Certified correlations of the spin-½ Heisenberg ladder with unequal legs, and with ring exchange

Each cell n ∈ ℤ has spins aₙ and bₙ of length ½ (ħ = 1), and

H = Σₙ [aₙ·aₙ₊₁ + 0.5 bₙ·bₙ₊₁ + 0.25 aₙ·bₙ + 0.1 R(aₙ, bₙ, bₙ₊₁, aₙ₊₁)],

where R is the cyclic permutation of four spins plus its inverse. Bound the mean of O = bₙ·aₙ₊₁, averaged over n, in every ground state, and then other correlations.

Bounds, including those on probabilities, are rounded outwards (lower ones down, upper ones up). Widths and probabilities come from the printed bounds.

The spectrum of O runs from −0.75 to 0.25. A matrix-product state of bond dimension χ = 48 has energy at most U = −0.6881 per cell. A ground state of H is a trial state for H + tΣₙO, so if that operator's energy is at least L(t), then t⟨O⟩ ≥ L(t) − U.

For t = 1, that operator is the sum of the translates of

K = 0.4 a₁·a₂ + 0.6 a₂·a₃ + 0.5 b₁·b₂ − 0.7 a₁·b₁ + 0.95 a₂·b₂ + 0.1 R(a₁, b₁, b₂, a₂) + 0.6 b₁·a₂ + 0.4 b₂·a₃.

The sectors of K begin at −1.0652 for total spin ½, −1.062 for 3/2 and 0.8875 for 5/2. So ⟨O⟩ ≥ (−1.066 + 0.6881)/1 ≥ −0.378.

Averaged over translations, any state's density matrix on the consecutive sites b₁, a₂, b₂, a₃, b₃, a₄, b₄, a₅, b₅, a₆ (written b₁…a₆) has equal marginals on its first and last eight spins. Minimizing the energy over all such matrices, at round values of t picked with hindsight from the optimization below, gives:

t | L(t) | ⟨O⟩
−2 | −1.138 | ≤ 0.225
−1 | −0.905 | ≤ 0.217
−0.5 | −0.798 | ≤ 0.220
0.1 | −0.7021 | ≥ −0.140
0.2 | −0.6971 | ≥ −0.045
0.5 | −0.756 | ≥ −0.136

With t optimized for each side, and shown rounded, the interval closes as follows. Each row rests on separate certificates, which are not printed. Widths are fractions of the operator's spectral range.

best cluster tried of each length, by L(0) | L(0) | best t (lower, upper) | ⟨O⟩ | width | time
a₁…b₂ | −1.029 | 1.424, −44 | −0.580 to 0.25 | 83% | 0.04 s
a₁…a₃ | −0.826 | 0.7237, −12 | −0.355 to 0.25 | 61% | 0.04 s
b₁…a₄ | −0.761 | 0.281, −3.8 | −0.280 to 0.244 | 52% | 0.05 s
a₁…a₄ | −0.751 | 0.367, −2.3 | −0.178 to 0.240 | 42% | 0.07 s
a₁…b₄ | −0.747 | 0.367, −2.2 | −0.178 to 0.240 | 42% | 0.1 s
a₁…a₅ | −0.724 | 0.277, −1.16 | −0.072 to 0.226 | 30% | 0.2 s
b₁…a₆ | −0.713 | 0.247, −0.78 | −0.039 to 0.216 | 26% | 0.8 s

Without any U, b₁…a₆ allows −0.75 to 0.25; with U = −0.437 (χ = 1), −0.554 to 0.25; with U = −0.595 (χ = 2), −0.317 to 0.25; with U = −0.667 (χ = 4), −0.116 to 0.235; with U = −0.6834 (χ = 8), −0.058 to 0.222.

The same method bounds other means. The last two columns, from the density matrix that gives L(0) and from the trial state, are uncertified.

operator | spectral range | proved on b₁…a₆ | width | at L(0) | trial state
aₙ·aₙ₊₁ | 1 | −0.467 to −0.388 | 7.9% | −0.441 | −0.424
bₙ·bₙ₊₁ | 1 | −0.467 to −0.368 | 9.9% | −0.441 | −0.418
aₙ·bₙ | 1 | −0.262 to 0.035 | 30% | −0.122 | −0.134
R(aₙ, bₙ, bₙ₊₁, aₙ₊₁) | 4 | −0.741 to 0.333 | 27% | −0.200 | −0.215
bₙ·aₙ₊₁ | 1 | −0.039 to 0.216 | 26% | 0.122 | 0.130
bₙ·aₙ₊₂ | 1 | −0.290 to 0.025 | 32% | −0.146 | −0.136
aₙ·aₙ₊₂ | 1 | 0.075 to 0.241 | 17% | 0.179 | 0.165
bₙ·bₙ₊₂ | 1 | 0.035 to 0.248 | 21% | 0.178 | 0.164
bₙ·aₙ₊₃ | 1 | −0.042 to 0.217 | 26% | 0.132 | 0.110

These averages over n have consequences. The spins aₙ and aₙ₊₁ are entangled for at least some n, as −0.388 < −0.25, the limit for separable states, and form a singlet with mean probability 63.8 to 71.7%. The spins bₙ and bₙ₊₁ are entangled for at least some n, as −0.368 < −0.25, and form a singlet with mean probability 61.8 to 71.7%. The signs of ⟨aₙ·bₙ⟩, ⟨R(aₙ, bₙ, bₙ₊₁, aₙ₊₁)⟩, ⟨bₙ·aₙ₊₁⟩, ⟨bₙ·aₙ₊₂⟩ and ⟨bₙ·aₙ₊₃⟩ stay open.